Bazley against Temple for masses 1, 1 and 20 and charges −2, −1 and 10

In the 3D continuum (ħ = 1), three particles with masses 1, 1 and 20 and charges −2, −1 and 10 have
H = p₁²/2 + p₂²/2 + p₃²/40 + 2/r₁₂ − 20/r₁₃ − 10/r₂₃.
E is the bottom of the spectrum at zero total momentum, with no exchange symmetry imposed.

Final and intermediate bounds are rounded outwards (lower ones down, upper ones up), with the masses around a fixed centre rounded up. Gaps come from the printed bounds.

1. Bazley's projection. Since p₃² = (p₁ + p₂)² = p₁²/2 − p₂² + 2((1/2)p₁ + p₂)², the kinetic energy is at least that of masses 0.976 and 1.06 around a fixed centre. Without 2/r₁₂ the ground state is exp(−19.52r₁₃ − 10.6r₂₃), at −195.2 − 53 = −248.2, and the next level is 159/4 higher. That alone gives E ≥ −248.2. The bare ground state has ⟨r₁₂⟩ = 3/39.04 + 3/21.2 − (3·19.52² + 7·19.52·10.6 + 3·10.6²)/(2·30.12³) ≤ 0.1648, so by Cauchy–Schwarz 2/r₁₂ is at least 2/0.1648 times its projector. That lifts this one state and leaves the next level where it is.
E ≥ −248.2 + min(2/0.1648, 159/4) ≥ −236.07. It also shows that H's second level is at least −208.45.

2. Unscreened exponents. For ψ = exp(−19r₁₃ − 9.52r₂₃),
Hψ/ψ = −237.10596 − 0.05/r₁₃ − 0.004/r₂₃ + 2/r₁₂ − 9.044·cos θ, with θ the angle at 3.
1/r₁₃ has mean and standard deviation 19, and 1/r₂₃ has 9.52; cos θ has mean 0 and variance 1/3. These are independent. Particle 2's cloud has the potential 1/r − (9.52 + 1/r)e^(−19.04r), and ⟨1/r₁₂²⟩ = ∫k dk/((1 + k²/1444)(1 + k²/362.5216))².
⟨1/r₁₂⟩ = 19·9.52·(19² + 3·19·9.52 + 9.52²)/28.52³ ≈ 7.75258
⟨1/r₁₂²⟩ = 2·180.88²·451.6304/270.3696² − 8·180.88⁴·ln(19/9.52)/270.3696³ ≈ 104.854, so Var(1/r₁₂) ≈ 44.752
⟨1/(r₁₂r₁₃)⟩ = 19²·9.52·38.04/28.52² ≈ 160.726, so their covariance is about 13.427
⟨1/(r₁₂r₂₃)⟩ = 9.52²·19·47.52/28.52² ≈ 100.602, so their covariance is about 26.797
⟨cos θ/r₁₂⟩ = 180.88²/28.52³ ≈ 1.4104
H's mean is −237.10596 − 0.05·19 − 0.004·9.52 + 2·7.75258, between −222.59 and −222.58, so E ≤ −222.58. Its variance, about (0.05·19)² + (0.004·9.52)² + 9.044²/3 + 4·44.752 − 0.2·13.427 − 0.016·26.797 − 36.176·1.4104, is at most 153.1.
Temple's inequality, mean − variance/(second level − mean), gives E ≥ −222.59 − 153.1/(222.58 − 208.45) ≥ −233.43.

3. Screened exponents. For ψ = exp(−19r₁₃ − 8.3r₂₃),
Hψ/ψ = −225.69225 − 0.05/r₁₃ − 1.285/r₂₃ + 2/r₁₂ − 7.885·cos θ.
1/r₁₃ has mean and standard deviation 19, and 1/r₂₃ has 8.3.
⟨1/r₁₂⟩ = 19·8.3·(19² + 3·19·8.3 + 8.3²)/27.3³ ≈ 6.99885
⟨1/r₁₂²⟩ = 2·157.7²·429.89/292.11² − 8·157.7⁴·ln(19/8.3)/292.11³ ≈ 86.1858, so Var(1/r₁₂) ≈ 37.202
⟨1/(r₁₂r₁₃)⟩ = 19²·8.3·35.6/27.3² ≈ 143.123, so their covariance is about 10.145
⟨1/(r₁₂r₂₃)⟩ = 8.3²·19·46.3/27.3² ≈ 81.3140, so their covariance is about 23.224
⟨cos θ/r₁₂⟩ = 157.7²/27.3³ ≈ 1.2223
H's mean is −225.69225 − 0.05·19 − 1.285·8.3 + 2·6.99885, between −223.32 and −223.31, so E ≤ −223.31. Its variance, about (0.05·19)² + (1.285·8.3)² + 7.885²/3 + 4·37.202 − 0.2·10.145 − 5.14·23.224 − 31.54·1.2223, is at most 124.3.
Temple's inequality gives E ≥ −223.32 − 124.3/(223.31 − 208.45) ≥ −231.69.

4. Retuned exponents, aimed at Temple's bound. For ψ = exp(−19r₁₃ − 8.8r₂₃),
Hψ/ψ = −230.181 − 0.05/r₁₃ − 0.76/r₂₃ + 2/r₁₂ − 8.36·cos θ.
1/r₁₃ has mean and standard deviation 19, and 1/r₂₃ has 8.8.
⟨1/r₁₂⟩ = 19·8.8·(19² + 3·19·8.8 + 8.8²)/27.8³ ≈ 7.31557
⟨1/r₁₂²⟩ = 2·167.2²·438.44/283.56² − 8·167.2⁴·ln(19/8.8)/283.56³ ≈ 93.8115, so Var(1/r₁₂) ≈ 40.294
⟨1/(r₁₂r₁₃)⟩ = 19²·8.8·36.6/27.8² ≈ 150.446, so their covariance is about 11.450
⟨1/(r₁₂r₂₃)⟩ = 8.8²·19·46.8/27.8² ≈ 89.0995, so their covariance is about 24.722
⟨cos θ/r₁₂⟩ = 167.2²/27.8³ ≈ 1.3012
H's mean is −230.181 − 0.05·19 − 0.76·8.8 + 2·7.31557, between −223.19 and −223.18, so E ≤ −223.18. Its variance, about (0.05·19)² + (0.76·8.8)² + 8.36²/3 + 4·40.294 − 0.2·11.450 − 3.04·24.722 − 33.44·1.3012, is at most 109.2.
Temple's inequality gives E ≥ −223.19 − 109.2/(223.18 − 208.45) ≥ −230.61.

Result: −230.61 ≤ E ≤ −223.31. Relative to the trial state's total binding, 223.31, the gaps are 11.1% (no repulsion), 5.7% (Bazley), 4.5% (Temple, unscreened exponents), 3.8% (Temple, screened exponents) and 3.3% (Temple, retuned exponents). A large basis gives −223.42 (uncertified), 7.19 above the lower bound and 0.11 below the upper. By Eckart's inequality, the ground state's weight in exp(−19r₁₃ − 8.3r₂₃) is at least (223.31 − 208.45)/(230.61 − 208.45) ≥ 0.67.

Second case. Three particles with masses 1, 1 and 20 and charges −3/4, −1 and 10 have
H = p₁²/2 + p₂²/2 + p₃²/40 + 3/(4r₁₂) − 15/(2r₁₃) − 10/r₂₃.

1. Bazley's projection. Since p₃² = (p₁ + p₂)² = −p₁²/2 + p₂²/3 + (2/3)((3/2)p₁ + p₂)², the kinetic energy is at least that of masses 1.03 and 0.984 around a fixed centre. Without 3/(4r₁₂) the ground state is exp(−7.725r₁₃ − 9.84r₂₃), at −927/32 − 49.2 = −78.16875, and the next level is 2781/128 higher. That alone gives E ≥ −78.169. The bare ground state has ⟨r₁₂⟩ = 3/15.45 + 3/19.68 − (3·7.725² + 7·7.725·9.84 + 3·9.84²)/(2·17.565³) ≤ 0.2543, so by Cauchy–Schwarz 3/(4r₁₂) is at least (3/4)/0.2543 times its projector.
E ≥ −78.16875 + min((3/4)/0.2543, 2781/128) ≥ −75.220. It also shows that H's second level is at least −56.443.

2. Unscreened exponents. For ψ = exp(−7.14r₁₃ − 9.52r₂₃),
Hψ/ψ = −74.34525 − 0.003/r₁₃ − 0.004/r₂₃ + 3/(4r₁₂) − 3.39864·cos θ, with θ the angle at 3.
1/r₁₃ has mean and standard deviation 7.14, and 1/r₂₃ has 9.52; cos θ has mean 0 and variance 1/3. These are independent. Particle 2's cloud has the potential 1/r − (9.52 + 1/r)e^(−19.04r), and ⟨1/r₁₂²⟩ = ∫k dk/((1 + k²/203.9184)(1 + k²/362.5216))².
⟨1/r₁₂⟩ = 7.14·9.52·(7.14² + 3·7.14·9.52 + 9.52²)/16.66³ ≈ 5.079184
⟨1/r₁₂²⟩ = 2·67.9728²·141.61/39.6508² − 8·67.9728⁴·ln(9.52/7.14)/39.6508³ ≈ 44.20868, so Var(1/r₁₂) ≈ 18.411
⟨1/(r₁₂r₁₃)⟩ = 7.14²·9.52·26.18/16.66² = 45.7776, so their covariance is about 9.5122
⟨1/(r₁₂r₂₃)⟩ = 9.52²·7.14·23.8/16.66² = 55.488, so their covariance is about 7.1342
⟨cos θ/r₁₂⟩ = 67.9728²/16.66³ ≈ 0.99918
H's mean is −74.34525 − 0.003·7.14 − 0.004·9.52 + (3/4)·5.079184, between −70.596 and −70.595, so E ≤ −70.595. Its variance, about (0.003·7.14)² + (0.004·9.52)² + 3.39864²/3 + (9/16)·18.411 − 0.0045·9.5122 − 0.006·7.1342 − 5.09796·0.99918, is at most 9.029.
Temple's inequality, mean − variance/(second level − mean), gives E ≥ −70.596 − 9.029/(70.595 − 56.443) ≥ −71.235.

3. Screened exponents. For ψ = exp(−6.8r₁₃ − 9.4r₂₃),
Hψ/ψ = −70.665 − 0.36/r₁₃ − 0.13/r₂₃ + 3/(4r₁₂) − 3.196·cos θ.
1/r₁₃ has mean and standard deviation 6.8, and 1/r₂₃ has 9.4.
⟨1/r₁₂⟩ = 6.8·9.4·(6.8² + 3·6.8·9.4 + 9.4²)/16.2³ ≈ 4.90669
⟨1/r₁₂²⟩ = 2·63.92²·134.6/42.12² − 8·63.92⁴·ln(9.4/6.8)/42.12³ ≈ 41.3010, so Var(1/r₁₂) ≈ 17.225
⟨1/(r₁₂r₁₃)⟩ = 6.8²·9.4·25.6/16.2² ≈ 42.3990, so their covariance is about 9.0335
⟨1/(r₁₂r₂₃)⟩ = 9.4²·6.8·23/16.2² ≈ 52.6578, so their covariance is about 6.5349
⟨cos θ/r₁₂⟩ = 63.92²/16.2³ ≈ 0.96101
H's mean is −70.665 − 0.36·6.8 − 0.13·9.4 + (3/4)·4.90669, between −70.655 and −70.654, so E ≤ −70.654. Its variance, about (0.36·6.8)² + (0.13·9.4)² + 3.196²/3 + (9/16)·17.225 − 0.54·9.0335 − 0.195·6.5349 − 4.794·0.96101, is at most 9.821.
Temple's inequality gives E ≥ −70.655 − 9.821/(70.654 − 56.443) ≥ −71.347.

4. Retuned exponents, aimed at Temple's bound. For ψ = exp(−7r₁₃ − 9.5r₂₃),
Hψ/ψ = −73.10625 − 0.15/r₁₃ − 0.025/r₂₃ + 3/(4r₁₂) − 3.325·cos θ.
1/r₁₃ has mean and standard deviation 7, and 1/r₂₃ has 9.5.
⟨1/r₁₂⟩ = 7·9.5·(7² + 3·7·9.5 + 9.5²)/16.5³ ≈ 5.014748
⟨1/r₁₂²⟩ = 2·66.5²·139.25/41.25² − 8·66.5⁴·ln(9.5/7)/41.25³ ≈ 43.11604, so Var(1/r₁₂) ≈ 17.968
⟨1/(r₁₂r₁₃)⟩ = 7²·9.5·26/16.5² ≈ 44.45546, so their covariance is about 9.3522
⟨1/(r₁₂r₂₃)⟩ = 9.5²·7·23.5/16.5² ≈ 54.53122, so their covariance is about 6.8911
⟨cos θ/r₁₂⟩ = 66.5²/16.5³ ≈ 0.98445
H's mean is −73.10625 − 0.15·7 − 0.025·9.5 + (3/4)·5.014748, between −70.633 and −70.632, so E ≤ −70.632. Its variance, about (0.15·7)² + (0.025·9.5)² + 3.325²/3 + (9/16)·17.968 − 0.225·9.3522 − 0.0375·6.8911 − 4.9875·0.98445, is at most 7.679.
Temple's inequality gives E ≥ −70.633 − 7.679/(70.632 − 56.443) ≥ −71.175.

Result: −71.175 ≤ E ≤ −70.654. Relative to the trial state's total binding, 70.654, the gaps are 10.6% (no repulsion), 6.5% (Bazley), 0.82% (Temple, unscreened exponents), 0.98% (Temple, screened exponents) and 0.74% (Temple, retuned exponents). A large basis gives −70.680 (uncertified). By Eckart's inequality, the ground state's weight in exp(−6.8r₁₃ − 9.4r₂₃) is at least (70.654 − 56.443)/(71.175 − 56.443) ≥ 0.964.